Weighted cluster bounds for the Hubbard model on the square lattice with diagonal bonds at n = 1

Spin-½ electrons move on an infinite two-dimensional lattice. The bond vectors, in the lattice basis, are of two types:
  α (sides): (1,0), (0,1), with t = 1
  β (diagonals): (1,1), (1,−1), with t = −0.5
Each site has eight bonds.

  H = −Σ_bonds t T_ij + Σ_sites U d_i,

with T_ij = Σ_σ (c†_iσ c_jσ + h.c.), n_i = n_i↑ + n_i↓ and d_i = n_i↑ n_i↓. Here U = 4. There is n = 1 electron per site, and e is the ground-state energy per site. How well do clusters of 2 to 8 sites, and stars, bound e from below?

Bounds are rounded outwards (lower ones down, upper ones up), and levels are rounded down unless marked “about”. Unless stated otherwise, gaps and percentages come from the printed numbers.

Single bonds. Sharing each site's terms equally among its bonds writes H as a sum of two-site operators h.
  α, 2 per cell: h = −T_12 + 0.5(d_1 + d_2). Its covalent and even ionic singlets form [[0, −2], [−2, 0.5]]. With N = 0 to 4 electrons the lowest levels are 0, −1, 0.25 − 0.25√65 ≥ −1.7656, −0.5 and 1.
  β, 2 per cell: h = 0.5 T_12 + 0.5(d_1 + d_2). Its covalent and even ionic singlets form [[0, 1], [1, 0.5]]. The levels are 0, −0.5, 0.25 − 0.25√17 ≥ −0.7808, 0 and 1.
The minima add, so e ≥ 2 × (−1.7656) + 2 × (−0.7808) = −5.0928.

Stars. Give each site its own terms, with μ = 2, and half of each of its bonds. Its neighbours then enter through a single orbital 2, with hopping ½√(Σt²).
  Σt² = 4 × 1² + 4 × 0.5², so h = −√1.25 T_12 + 4 d_1 − 2 n_1, with lowest levels 0, −2.5, −1 − √6 ≥ −3.4495, −2.5 and 0 for N = 0 to 4.
So e ≥ −3.4495 + 2 = −1.4495.

Upper bounds come from trial states. Uncorrelated sites, filled at random so as to minimize just the on-site terms, have energy 0. A Hartree–Fock state in a doubled cell (local spins up to 0.35, hardly any net spin) gives e ≤ −0.7969. Separate strips holding 3/4 of the bonds, in matrix-product states of bond dimension 120, give e ≤ −0.7562. A gap is the distance from a lower bound to −0.7969, relative to the energy 0.7969 gained over the uncorrelated sites.

Anderson's clusters. Averaging a ground state over the lattice's symmetries keeps its energy and gives equivalent terms equal means. So if a cluster operator h has the same total coefficient, for each type of term, as one cell of H − μ Σ n_i, then e − μ = ⟨h⟩, which is at least the lowest level λ of h over all sectors of particle number and Sᶻ. Each bound has its own best μ, and a cluster's means refer to a mixture of the lowest states of h with the right density. The table gives the lower bound on e when each total is shared equally, and when the shares are optimized. Sites are named by position, so 10 is the site at (1,0).
row | sites | shape | bonds | largest sector | equal weights | optimized | gap | seconds
(a) | 00 01 10 | triangle | 2α 1β | 9 | −2.2175 | −2.2175 | 178% | <0.1
(b) | 00 01 10 11 | complete graph | 4α 2β | 36 | −1.4143 | −1.4143 | 77% | <0.1
(c) | 00 01 02 10 11 | five triangles | 5α 3β | 100 | −1.6272 | −1.3538 | 70% | 0.3
(d) | 00 01 02 10 11 12 | eight triangles | 7α 4β | 400 | −1.4062 | −1.2861 | 61% | 0.2
(e) | 01 02 10 11 12 20 21 | ten triangles | 8α 6β | 1225 | −1.4745 | −1.2735 | 60% | 1
(f) | 00 01 02 10 11 12 21 | ten triangles | 8α 6β | 1225 | −1.4816 | −1.2590 | 58% | 1
(g) | 00 01 02 10 11 12 20 21 | 13 triangles | 10α 7β | 4900 | −1.3888 | −1.2234 | 54% | 9
With equal weights (c), (e) and (f) each lose to some smaller cluster. Optimized, (c) with 5 sites beats every equal-weight row.

Number the sites as listed, from 1. Row (c) has bonds α 12 14 23 25 45, β 15 24 35. Its optimized weights, at μ = 0.67, round to
  h = −0.5 T_12 − 0.41 T_14 − 0.12 T_23 − 0.53 T_25 − 0.44 T_45 + 0.46 T_15 + 0.46 T_24 + 0.08 T_35 + 0.75 d_1 + 1.54 d_2 + 0.05 d_3 + 0.74 d_4 + 0.92 d_5 − 0.07 n_1 − 0.4 n_2 − 0.01 n_3 − 0.05 n_4 − 0.14 n_5.
With 0, 1, 2, … electrons the lowest levels are about 0.00, −0.87, −1.45, −1.92, −2.028, −2.029, −2.021, −1.85, −1.62, 0.40, 2.66. The proved minimum gives e ≥ −2.0290 + 0.67 = −1.3590. A separate certificate, not shown, has less rounded coefficients, and its own minimum over all particle numbers gives −1.3538.

Row (d) has bonds α 12 14 23 25 36 45 56, β 15 24 26 35. Its optimized weights, at μ = 0.66, round to
  h = −1.05(T_12 + T_23 + T_45 + T_56)/4 − 0.39(T_14 + T_36)/2 − 0.56 T_25 + (T_15 + T_24 + T_26 + T_35)/4 + 1.31(d_1 + d_3 + d_4 + d_6)/4 + 2.69(d_2 + d_5)/2 − 0.03(n_1 + n_3 + n_4 + n_6)/4 − 0.63(n_2 + n_5)/2.
The levels are about 0.00, −0.88, −1.38, −1.59, −1.79, −1.924, −1.946, −1.899, −1.85, −1.42, −0.92, 0.73, 2.68. The proved minimum gives e ≥ −1.9465 + 0.66 = −1.2865. A separate certificate with less rounded coefficients gives −1.2861.

Row (f) has bonds α 12 14 23 25 36 45 56 57, β 15 24 26 35 47 67. In its certificate, at μ = 0.71, h is the sum over rows of the coefficient times the average of the operators.
operators | equal share | mean at equal shares (uncertified) | optimized coefficient, rounded
T_ij on α bonds, total −2:
  T_12, T_23 | 1/4 | 1.08 | −0.47
  T_14, T_36 | 1/4 | 0.73 | −0.41
  T_25 | 1/8 | 0.46 | −0.52
  T_45, T_56 | 1/4 | 0.85 | −0.54
  T_57 | 1/8 | 1.23 | −0.06
T_ij on β bonds, total 1:
  T_15, T_35 | 1/3 | −0.33 | 0.49
  T_24, T_26 | 1/3 | −0.36 | 0.48
  T_47, T_67 | 1/3 | −0.64 | 0.03
d_i, total 4:
  d_1, d_3 | 2/7 | 0.12 | 0.7
  d_2 | 1/7 | 0.23 | 1.08
  d_4, d_6 | 2/7 | 0.14 | 0.8
  d_5 | 1/7 | 0.34 | 1.37
  d_7 | 1/7 | 0.14 | 0.05
n_i, total −0.71:
  n_1, n_3 | 2/7 | 0.92 | −0.05
  n_2 | 1/7 | 1.08 | −0.21
  n_4, n_6 | 2/7 | 0.95 | −0.09
  n_5 | 1/7 | 1.24 | −0.33
  n_7 | 1/7 | 0.94 | −0.03
The levels are about 0.00, −0.81, −1.29, −1.53, −1.77, −1.90, −1.971, −1.969, −1.968, −1.91, −1.83, −1.38, −0.86, 0.72, 2.58. The proved minimum gives e ≥ −1.9710 + 0.71 = −1.2610. A separate certificate with less rounded coefficients gives −1.2590. Equal weights let ⟨T_57⟩ exceed ⟨T_25⟩ by 0.77, and the optimum brings both to about 0.79.

Reweighting (f) gains 0.2226, or 33% of its gap at equal weights. By the unrounded bounds of separate runs, reweighting only T_ij gives 52% of that gain, only d_i gives 15% and only n_i gives 14%. Reweighting all but T_ij gives 15%, all but d_i gives 74% and all but n_i gives 95%.

The gap 0.4621 of (f) splits among the terms of H by the difference of their uncertified means:
term | coefficient per site | mean in the bound | in the best trial state | part of the gap
T_ij on α bonds | −2 | 0.7906 | 0.6598 | 0.262
T_ij on β bonds | 1 | −0.2793 | 0.0000 | 0.279
d_i | 4 | 0.1504 | 0.1306 | −0.079

Result: −1.2234 ≤ e ≤ −0.7969, a gap of 54%. The lower bound comes from row (g), by a separate certificate that is not shown.